The best shape of cluster for the Hubbard model with exchange on the CdSO₄ net at n = 1

Spin-½ electrons move on an infinite three-dimensional lattice with sites A and B in each cell. Each cell's bonds, with the far end's cell offset in brackets, are of two types:
  α: A–B, B–A(0,0,1)
  β: A–A(1,0,0), B–B(0,1,0)
Each site has four bonds.

  H = Σ_bonds [−t T_ij + J S_i·S_j] + Σ_sites (U/2) q_i²,

with T_ij = Σ_σ (c†_iσ c_jσ + h.c.), q_i = n_i − 1 and S_i the spin at i. Here t = 1, J = 0.5 and U = 3. There is n = 1 electron per site, and e is the ground-state energy per site.

Which of these clusters of seven sites gives the highest lower bound on e? Sites are named by position, so B100 is site B of cell (1,0,0).
  (a) A000 B000 B010 B020 B030 B040 B050
  (b) A000 B000 A010 B010 B020 B030 A110
  (c) A000 B000 A010 B010 A020 B020 B030
  (d) A020 B020 B100 B110 A120 B120 B130
  (e) A000 B000 A001 A100 A101 A200 A201
  (f) A010 B010 B100 A110 B110 A111 B120
  (g) A000 B000 A001 A100 B100 A101 A200
  (h) A000 B000 A001 B001 B010 A011 B011
  (i) A000 B000 A001 B010 A100 B100 A101

Bounds are rounded outwards (lower ones down, upper ones up). Gaps come from the printed numbers.

Averaging a ground state over the lattice's symmetries keeps its energy and gives equivalent terms equal means. All sites are equivalent. So if a cluster operator h has the same total coefficient, for each type of term, as one cell of H, then 2e = ⟨h⟩, which is at least the lowest level λ of h over all sectors of particle number and Sᶻ. Particle–hole symmetry makes a chemical potential unnecessary. A cluster's means refer to the lowest state of h, or to a mixture if there are several. A cell has two α bonds and two β bonds, so with the sites numbered as listed, equal weights are:
cluster | bonds | shape | weight of a bond (α, β) | of a site
(a) | α 12, β 23 34 45 56 67 | path | 2, 2/5 | 2/7
(b) | α 12 34, β 24 37 45 56 | tree | 1, 1/2 | 2/7
(c) | α 12 34 56, β 24 46 67 | tree | 2/3, 2/3 | 2/7
(d) | α 12 56, β 15 34 46 67 | tree | 1, 1/2 | 2/7
(e) | α 12 23, β 14 35 46 57 | path | 1, 1/2 | 2/7
(f) | α 12 45 56, β 14 35 57 | tree | 2/3, 2/3 | 2/7
(g) | α 12 23 45 56, β 14 36 47 | 6-ring, one dangling site | 1/2, 2/3 | 2/7
(h) | α 12 23 34 56 67, β 25 47 | 6-ring, one dangling site | 2/5, 1 | 2/7
(i) | α 12 23 56 67, β 15 24 37 | 6-ring, one dangling site | 1/2, 2/3 | 2/7

Upper bounds come from trial states. Uncorrelated sites, filled at random so as to minimize just the on-site terms, have energy 0. A Hartree–Fock state in a doubled cell (local spins up to 0.29, hardly any net spin) gives e ≤ −1.1552. Separate rods holding 3/4 of the bonds, in matrix-product states of bond dimension 50, give e ≤ −0.9762. A gap is the distance from a lower bound to −1.1552, relative to the energy 1.1552 gained over the uncorrelated sites.

N lists the particle numbers in one optimal mixture, with uncertified probabilities.
cluster | equal weights | optimized weights | gap | N | seconds
(a) | −2.8523 | −2.4012 | 108% | 6 (0.09), 7 (0.82), 8 (0.09) | 3
(b) | −2.4637 | −2.0267 | 75% | 6 (0.11), 7 (0.78), 8 (0.11) | 4
(c) | −2.1846 | −2.0170 | 75% | 6 (0.33), 7 (0.67) | 2
(d) | −2.4533 | −2.0045 | 74% | 4 (0.039), 5 (0.058), 7 (0.844), 9 (0.058), others (0.001) | 5
(e) | −2.3040 | −2.1684 | 88% | 6 (0.094), 7 (0.812), 8 (0.094) | 0.8
(f) | −1.9411 | −1.5351 | 33% | 6 (0.11), 7 (0.77), 8 (0.11), others (0.01) | 5
(g) | −2.0729 | −1.9165 | 66% | 6 (0.05), 7 (0.90), 8 (0.05) | 2
(h) | −2.2414 | −2.0283 | 76% | 6 (0.14), 7 (0.72), 8 (0.14) | 6
(i) | −2.1357 | −2.0251 | 75% | 6 (0.093), 7 (0.813), 8 (0.094) | 1

Cluster (f) is best either way. More bonds do not settle it: (g) has 7, against 6 in (f). Reweighting helps (a) most, by 0.4511.

The weights of (a) round to
  h = −2 T_12 − 1.61 T_23 − 0.24 T_34 − 0.11 T_45 − 0.03 T_56 − 0.01 T_67 + S_1·S_2 + 1.24 S_2·S_3 − 0.17 S_3·S_4 − 0.02 S_4·S_5 − 0.04 S_5·S_6 − 0.01 S_6·S_7 + 0.26 q_1² + 2.17 q_2² + 0.28 q_3² + 0.22 q_4² + 0.05 q_5² + 0.02 q_6².
With 0, 1, 2, … electrons the lowest levels are about 3.00, −0.96, −4.08, −4.49, −4.72, −4.781, −4.801, −4.803, −4.801, −4.781, −4.72, −4.49, −4.08, −0.96, 3.00. The proved minimum gives e ≥ −4.8031/2 ≥ −2.4016. A separate certificate, not shown, has less rounded coefficients, and its own minimum over all particle numbers gives −2.4012.

The weights of (g) round to
  h = −0.19 T_12 − 0.11 T_23 − 1.29 T_45 − 0.41 T_56 − T_14 − 0.16 T_36 − 0.84 T_47 + 0.04 S_1·S_2 + 0.11 S_2·S_3 + 0.79 S_4·S_5 + 0.06 S_5·S_6 + 0.41 S_1·S_4 + 0.07 S_3·S_6 + 0.52 S_4·S_7 + 0.29 q_1² + 0.11 q_2² + 0.04 q_3² + 1.75 q_4² + 0.62 q_5² + 0.26 q_6² − 0.07 q_7².
The levels are about 3.00, −0.04, −2.37, −2.92, −3.34, −3.59, −3.832, −3.833, −3.832, −3.59, −3.34, −2.92, −2.37, −0.04, 3.00. The proved minimum gives e ≥ −3.8331/2 ≥ −1.9166. A separate certificate with less rounded coefficients gives −1.9165.

For (f), h is the sum over rows of the coefficient times the average of the operators.
operators | equal share | mean at equal shares (uncertified) | optimized coefficient, rounded
T_ij on α bonds, total −2:
  T_12 | 1/3 | 1.43 | 0
  T_45 | 1/3 | 0.79 | −1
  T_56 | 1/3 | 0.98 | −1
T_ij on β bonds, total −2:
  T_14 | 1/3 | 1.16 | 0
  T_35, T_57 | 2/3 | 0.98 | −2
q_i², total 3:
  q_1² | 1/7 | 0.36 | 0
  q_2² | 1/7 | 0.26 | 0
  q_3², q_7² | 2/7 | 0.16 | −0.05
  q_4² | 1/7 | 0.28 | −0.02
  q_5² | 1/7 | 0.39 | 3.09
  q_6² | 1/7 | 0.16 | −0.02
S_i·S_j on α bonds, total 1:
  S_1·S_2 | 1/3 | −0.33 | 0
  S_4·S_5 | 1/3 | −0.12 | 0.5
  S_5·S_6 | 1/3 | −0.19 | 0.5
S_i·S_j on β bonds, total 1:
  S_1·S_4 | 1/3 | −0.23 | 0
  S_3·S_5, S_5·S_7 | 2/3 | −0.19 | 1
The levels are about 3.00, −1.07, −3.071, −3.071, −3.071, −3.071, −3.071, −3.071, −3.071, −3.071, −3.071, −3.071, −3.071, −1.07, 3.00. The proved minimum gives e ≥ −3.0715/2 ≥ −1.5358. A separate certificate with less rounded coefficients gives −1.5351. Equal weights let ⟨T_12⟩ exceed ⟨T_45⟩ by 0.64, and the optimum brings both to about 0.90. Sites 1 and 2 end up unused.

The gap 0.3799 of (f) splits among the terms of H by the difference of their uncertified means:
term | coefficient per site | mean in the bound | in the best trial state | part of the gap
T_ij on α bonds | −1 | 0.904 | 0.774 | 0.130
T_ij on β bonds | −1 | 0.903 | 0.746 | 0.157
q_i² | 1.5 | 0.295 | 0.334 | 0.059
S_i·S_j on α bonds | 0.5 | −0.170 | −0.139 | 0.016
S_i·S_j on β bonds | 0.5 | −0.171 | −0.135 | 0.018

Two shapes can share H, each adding its own λ. Pairing (f) with (a), (b), (c), (d), (e), (g), (h) or (i) gains nothing at this precision.

Result: −1.5351 ≤ e ≤ −1.1552, a gap of 33%. The lower bound comes from the separate certificate for cluster (f).

With U and J tripled, the optimized bounds become (a) −2.4383, (b) −2.0614, (c) −2.0379, (d) −2.0337, (e) −2.1922, (f) −1.5737, (g) −1.9041, (h) −2.0735 and (i) −2.0562, so the lead is unchanged.